The ground-state spin of Ni₈ as a butterfly with four outer sites

All 8 sites are Ni²⁺ (s = 1). H = Σ J Sᵢ·Sⱼ over 13 bonds (model values, cm⁻¹):
J = 12 on 1–5, 1–6, 2–7, 2–8, 3–5, 3–7, 4–6, 4–8
J = −8 on 1–2
J = 4 on 1–3, 1–4, 2–3, 2–4
Without diagonalizing, which total spin from 0 to 8 has the least energy E(S)? M is the total Sᶻ.

Bounds are rounded outwards (lower ones down, upper ones up). Differences and the percentage come from the printed bounds.

Lieb–Mattis fails on the loop 1–3–5–1, with its 3 antiferromagnetic bonds. A best collinear state turns 5, 6, 7, 8 down and frustrates 1–3, 1–4, 2–3, 2–4, for an energy −120 + 2×16 = −88 and |M| = 0.

S(A) sums the spins on the sites A, and a ⊗ b → c gives the sizes of two spins and of their sum. In a coupled state Sᵢ acts as gᵢS(A) (projection theorem), with g = 1 at first. Joining A to B adds the energy K times the product S(A)·S(B), where K = Σ J gᵢgⱼ over the bonds between them:
  Align S(1,2) to 2: g = 1/2, inner bonds −8×1 = −8.
  Align S(5,7) to 2: g = 1/2.
  Align S(6,8) to 2: g = 1/2.
  S₄ with S(6,8), 1 ⊗ 2 → 1: product (2 − 2 − 6)/2 = −3, K = 2×12×(1/2) = 12, energy −36; g scales by (2 − 3)/2 = −1/2 and 3/2.
  S₃ with S(5,7), 1 ⊗ 2 → 1: product (2 − 2 − 6)/2 = −3, K = 2×12×(1/2) = 12, energy −36; g scales by (2 − 3)/2 = −1/2 and 3/2.
  S(1,2) with S(3,5,7), 2 ⊗ 1 → 1: product (2 − 6 − 2)/2 = −3, K = 2×4×(−1/2)×(1/2) + 2×12×(1/2)×(3/4) = 7, energy −21; g scales by (6 − 3)/2 = 3/2 and −1/2.
  S(1,2,3,5,7) with S(4,6,8), 1 ⊗ 1 → 0: product (0 − 2 − 2)/2 = −2, K = 2×4×(−1/2)×(3/4) + 2×12×(3/4)×(3/4) = 10.5, energy −21.
So min E ≤ −8 − 2×36 − 2×21 = −122, with S = 0. A matrix-product state certifies E(0) ≤ −128.74. Any sector with a lower bound above that is out.

Split H − 24M into solvable pieces, whose minima add up to a lower bound. M′ is a piece's own M:
  −8 S₁·S₂ is least at 1 ⊗ 1 → 2: 8×(−1) = −8
  8 S₁·S₅ − 8M′ is least at 1 ⊗ 1 → 0: 8×(−2) − 8×0 = −16; likewise S₁·S₆, S₂·S₇ and S₂·S₈
  4 S₃·S₅ − 4M′ is least at 1 ⊗ 1 → 0: 4×(−2) − 4×0 = −8; likewise S₃·S₇, S₄·S₆ and S₄·S₈
  4 S₃·S(5,7) − 8M′ is least at 1 ⊗ 2 → 1: 4×(−3) − 8×1 = −20; likewise S₄·S(6,8)
  2 S(1,3,5)² − 4M′ is least at spin 0: 2×0 − 4×0 = 0; likewise S(1,4,6)², S(2,3,7)² and S(2,4,8)²
Bonds in several pieces get their full J: 8 + 4 = 12 on 1–5; 3×4 = 12 on 3–5 (and bonds equivalent by symmetry). The pieces' fields total 2×8 + 2×4 = 24 on 1, 2, 5, 6, 7, 8; 8 + 4×4 = 24 on 3, 4. Subtract the squares' s(s+1) terms, 48. The sum is −8 − 4×16 − 4×8 − 2×20 − 48 = −192, so at M = S, E(S) ≥ −192 + 24S. That reaches −128.74 at S ≈ 2.64, and excludes S ≥ 3.

A moment bound minimizes ⟨H⟩ requiring only ⟨O†O⟩ ≥ 0 for spin polynomials O of a given degree (at degree 3, scalars and vectors on connected sites), and that S² acts as S(S+1) in the moments used. Optimality adds two facts about a sector's lowest state: ⟨[H, Sᵢ·Sⱼ×Sₖ]⟩ = 0, and ⟨[O, [H, O]]⟩ ≥ 0 for O = Σ c Sᵢ·Sⱼ. Certified bounds on E(S) (costs are for S = 0), with a dash where one wasn't run:
S | multiplets | degree 1 (10 moments, <0.1 s) ≥ | degree 2 (128, <0.1 s) ≥ | + optimality (128, 0.1 s) ≥ | + degree 3 (589, 1 s) ≥ | trial ≤
0 | 91 | −176.01 | −130.16 | −129.74 | −128.82 | −128.74
1 | 232 | −170.01 | −124.01 | −123.49 | −122.13 | −121.60
2 | 280 | −158.01 | −111.11 | – | – | –
The spins not listed are already excluded.

Degree 1 removes none; degree 2 removes S = 1 and 2. E(0) is enclosed to 0.08 cm⁻¹ (0.062% of 128.74). So the ground state has S = 0, as the collinear state suggests. The lowest level of another spin lies between −122.13 + 128.74 = 6.61 and −121.6 + 128.82 = 7.22 cm⁻¹ higher.

Uncertified, symmetrized ⟨Sᵢ·Sⱼ⟩ at S = 0 in the last relaxation (trial state in brackets), for one bond of each symmetry class: 0.74 (0.74) on 1–2, 0.78 (0.78) on 1–3, −1.37 (−1.37) on 1–5, −1.45 (−1.45) on 3–5.